5 fermions (3 up, 2 down) with Coulomb, linear and harmonic forces in 2D

In the 2D continuum (ħ = 1), 5 fermions (3 up, 2 down) have H = Σ pᵢ²/2 + Σ (−1/rᵢⱼ + rᵢⱼ + rᵢⱼ²), with 10 pairs. Bound the lowest energy E at zero total momentum.

Final and intermediate bounds are rounded outwards (lower ones down, upper ones up), with their coefficients rounded in the safe direction. Gaps come from the printed numbers.

1. Hall and Post's identity. At zero total momentum Σ pᵢ² = Σ (pᵢ − pⱼ)²/5, so H is 2/5 of a sum over pairs of h = −∇² − 5/(2r) + 5r/2 + 5r²/2. Total spin at least 1/2 makes at least 3·5·3/8 + 3/8 = 6 of the 10 pairs triplets on average, and those are odd in r. Odd levels lie higher, so that least number is the worst case.

2. A Coulomb envelope. Positive powers of r are convex in 1/r, so they lie above their tangents, and −∇² − g/r ≥ −g²/(2ℓ + 1)² at angular momentum ℓ.
Touching at r = 0.2, h ≥ −∇² + 1.3 − 2.64/r ≥ 1.3 − 2.64²/1 ≥ −5.670 for even pairs.
Touching at r = 0.75, h ≥ −∇² + 7.96875 − 6.015625/r ≥ 7.96875 − 6.015625²/9 ≥ 3.947 for odd pairs.
So E ≥ 1.6(−5.670) + 2.4·3.947 ≥ 0.40.

3. Local energies. If φu > 0 and Q = r(h − ε)(φu)/φ ≥ 0, then h ≥ ε at that angular momentum, by Barta's inequality. The polynomial u is the series solution of Q = 0, cut off and rounded down.
Even pairs are lowest at ℓ = 0.
ε = −4.97, φ = exp(−2.7r − 0.39r²): Q = −ru″ − (1 − 5.4r − 1.56r²)u′ + (0.2 − 0.76r − 1.712r² + 1.8916r³)u.
Then u = 1 + 0.2r gives Q ≥ 0.36r − 1.56r² + 1.54r³ + 0.378r⁴ ≥ r(r − 0.437)²(1.870 + 0.378r), term by term.
ε = −4.89, φ = exp(−3.4r − 0.39r²): Q = −ru″ − (1 − 6.8r − 1.56r²)u′ + (0.9 − 5.11r − 2.804r² + 1.8916r³)u.
Then u = 1 + 0.9r + 0.455r² gives Q ≥ 0.5985r² − 1.538r³ + 0.4266r⁴ + 0.8606r⁵ ≥ r²(r − 0.625)²(1.502 + 0.8606r), term by term.
Odd pairs are lowest at ℓ = 1.
ε = 5.39, φ = r·exp(−1.5r − 0.63r²): Q = −ru″ − (3 − 3r − 2.52r²)u′ + (2 − 2.6r − 1.28r² + 0.9124r³)u.
Then u = 1 + 0.666r gives Q ≥ 0.002 + 0.73r − 1.334r² + 0.05992r³ + 0.6076r⁴ ≥ r(r − 0.824)²(1.061 + 0.6076r), term by term.
ε = 5.46, φ = r·exp(−1.9r − 0.63r²): Q = −ru″ − (3 − 3.8r − 2.52r²)u′ + (3.2 − 4.03r − 2.288r² + 0.9124r³)u.
Then u = 1 + 1.066r + 0.429r² gives Q ≥ 0.002 + 0.73554r² − 1.0934r³ − 0.0089336r⁴ + 0.39141r⁵ ≥ r²(r − 0.98)²(0.758 + 0.39141r), term by term.
The first polynomials give E ≥ 1.6(−4.97) + 2.4·5.39 ≥ 4.98, and the last E ≥ 1.6(−4.89) + 2.4·5.46 = 5.28.

4. A trial state. Fill the unit oscillator's orbitals, labelled by right and left circular quanta: (0,0) (1,0) (0,1) for spin up; (0,0) (1,0) for spin down. The pair distribution follows from the form factors ⟨a|e^(ik·r)|b⟩, quoted without e^(−x/2), where x = k²/2. Each mode contributes the Laguerre polynomial Lₙ(y) on the diagonal, and the squared modulus (m!/n!)y^(n−m)[Lₘ^(n−m)(y)]² between m < n quanta, with y = x/2. The squared form factors between different orbitals are x/2 for (0,0)(1,0), (0,0)(0,1); x²/4 for (1,0)(0,1).
The diagonal form factors sum to 5 − 3x/2, whose square is 25 − 15x + 9x²/4.
Exchange removes the sum of all squared moduli, 3 + x² (spin up) and 2 + x²/4 (spin down).
Halving the rest, Σ⟨e^(ik·rᵢⱼ)⟩ = (10 − 15x/2 + x²/2)e^(−x). By Fourier transformation, xʲe^(−x) adds to ⟨rˢ⟩ the Gaussian's value times (−s/2)(1 − s/2)…(j − 1 − s/2).
In Σ⟨1/rᵢⱼ⟩ the powers of x count as 1, 1/2, 3/4 times √(π/2), which gives (10 − 15/4 + 3/8)·√(π/2) ≥ 8.3032.
In Σ⟨rᵢⱼ⟩ the powers of x count as 1, −1/2, −1/4 times √(π/2), which gives (10 + 15/4 − 1/8)·√(π/2) ≤ 17.077.
In Σ⟨rᵢⱼ²⟩ the powers of x count as 1, −1, 0 times 2, which gives (10 + 15/2)·2 = 35.
No particle can lose a quantum, so the centre of mass is in its ground state, and the relative motion has the oscillator energy 3 + 4 = 7, half of it kinetic.

5. The upper bound. Stretching that state by t gives ⟨H⟩ ≤ 7/(2t²) − 8.3032/t + 17.077t + 35t². At t = 0.42, E ≤ 13.42.

Result: 5.28 ≤ E ≤ 13.42. Relative to the trial state's kinetic energy, (7/2)/0.42² ≈ 19.8, the gaps are 65.8% (Coulomb envelope), 42.6% (first polynomial) and 41.1% (last polynomial). The pair's numerical solution, which guided each ε, would give 5.48 (uncertified).